The first electron miniband of a GaAs/AlGaAs superlattice with six layers in 39.2 nm

At zero in-plane momentum, an electron's envelope u(z) has H = −(d/dz) p (d/dz) + V, with p = (38.1/m) meV nm² for a relative mass m. These model layers repeat without end:

layer | material | d (nm) | V (meV) | m
1 | Al0.2Ga0.8As | 3.5 | 165 | 0.084
2 | GaAs | 10 | 0 | 0.067
3 | Al0.2Ga0.8As | 2.5 | 165 | 0.084
4 | GaAs | 12 | 0 | 0.067
5 | Al0.2Ga0.8As | 1.2 | 165 | 0.084
6 | GaAs | 10 | 0 | 0.067

Enclose miniband 1 for all Bloch vectors, in meV.

All bounds are rounded outwards (lower ones down, upper ones up). Widths, gaps and percentages come from the printed bounds.

A free (Neumann) cut lets u jump, so it can only lower the levels. A hard (Dirichlet) one forces u = 0, and can only raise them. Neither leaves any dependence on the Bloch vector. Cutting all six interfaces leaves boxes with levels V + p(jπ/d)², from j = 0 if free and j = 1 if hard. Here p ≈ 453.6, 568.7, 453.6, 568.7, 453.6, 568.7 and pπ²/d² ≈ 365, 56.1, 716, 39.0, 3109, 56.1. Rounded outwards, the free levels start 0, 0 and the hard ones 39, 57.

Cutting through the middles of layers 1, 3 and 5 leaves three wells.

between layers | lowest free levels ≥ | lowest hard levels ≤
1 and 3 | 22.28 | 33.50
3 and 5 | 13.59, 62.91 | 28.48, 114.14
5 and 1 | 18.17 | 36.84

Sorted, these put miniband 1 in [13.59, 28.48] and miniband 2 above 18.17, which doesn't separate them.

Each level is certified by a count. A layer's solution with end values u and w gives ⟨H − E⟩ = a(u² + w²) − 2buw, where q = √(|E − V|/p), a = pq cot qd and b = pq/sin qd (hyperbolic if E < V). Adding these forms gives an exact Schur complement, a cyclic matrix in which neighbouring interfaces couple by −b (the last by +b if u is antiperiodic). So the levels below E number Σ ⌊qd/π⌋, over layers with E > V, plus that matrix's negative pivots (Wittrick–Williams).

By Floquet theory the bottom of miniband 1 is the first periodic level. At E = 16.13, with p and q unrounded in the later columns:

layer | E − V | q | qd | a | b
1 | −148.87 | 0.5729 | 2.005 | 269.447 | 71.264
2 | 16.13 | 0.1684 | 1.684 | −10.907 | 96.392
3 | −148.87 | 0.5729 | 1.432 | 291.272 | 131.592
4 | 16.13 | 0.1684 | 2.021 | −46.291 | 106.374
5 | −148.87 | 0.5729 | 0.687 | 435.729 | 349.766
6 | 16.13 | 0.1684 | 1.684 | −10.907 | 96.392

From the interface before layer 1, the diagonal is 258.540, 258.540, 280.365, 244.981, 389.438, 424.822 and the corner entry −96.392. These rounded entries have pivots 259, 239, 241, 173, 324, 0.049, of the same signs as the exact ones, so the count is 0 + 0 = 0 and the bottom is above 16.13.

The top of miniband 1 is the first antiperiodic level. At E = 16.58:

layer | E − V | q | qd | a | b
1 | −148.42 | 0.5720 | 2.002 | 269.099 | 71.381
2 | 16.58 | 0.1708 | 1.708 | −13.360 | 98.014
3 | −148.42 | 0.5720 | 1.430 | 290.976 | 131.712
4 | 16.58 | 0.1708 | 2.049 | −50.333 | 109.370
5 | −148.42 | 0.5720 | 0.686 | 435.559 | 349.847
6 | 16.58 | 0.1708 | 1.708 | −13.360 | 98.014

From the interface before layer 1, the diagonal is 255.739, 255.739, 277.616, 240.643, 385.226, 422.199 and the corner entry 98.014. These rounded entries have pivots 256, 236, 237, 167, 314, −0.24, of the same signs as the exact ones, so the count is 0 + 1 = 1 and the top is below 16.58.

Bisecting on the same count gives the levels for each choice of cut:

cut at | bottom ≥ | top ≤ | excess over the last row's width | time
every interface | 0 | 39 | 8704% | –
every barrier | 13.59 | 28.48 | 3261% | 0.3 s
middle of layer 1 only | 16.031 | 16.698 | 51% | 0.1 s on average
middle of layer 2 only | 16.006 | 16.705 | 58% | –
middle of layer 3 only | 15.34 | 17.85 | 467% | –
middle of layer 4 only | 14.60 | 23.82 | 1981% | –
middle of layer 5 only | 14.83 | 22.78 | 1695% | –
middle of layer 6 only | 14.47 | 18.94 | 909% | –
no cut | 16.131 | 16.574 | – | 76 ms

The free cut in layer 5 loses about 1.3 at the bottom. Adding γu² just after it and subtracting γu² just before it changes nothing in the uncut crystal, but makes the bound 15.601 at γ = −17, 16.131 at γ = −34 and 12.717 at γ = −68 meV nm. These γ are chosen from the uncut crystal's edge state, as about half, once and twice its p(du/dz)/u ≈ −33.9 there.

With no cut, the bottom is also at most 16.132 and the top at least 16.573, so the width lies in [0.441, 0.443]. Miniband 2 starts in [24.822, 24.823], so the gap above lies in [8.248, 8.250].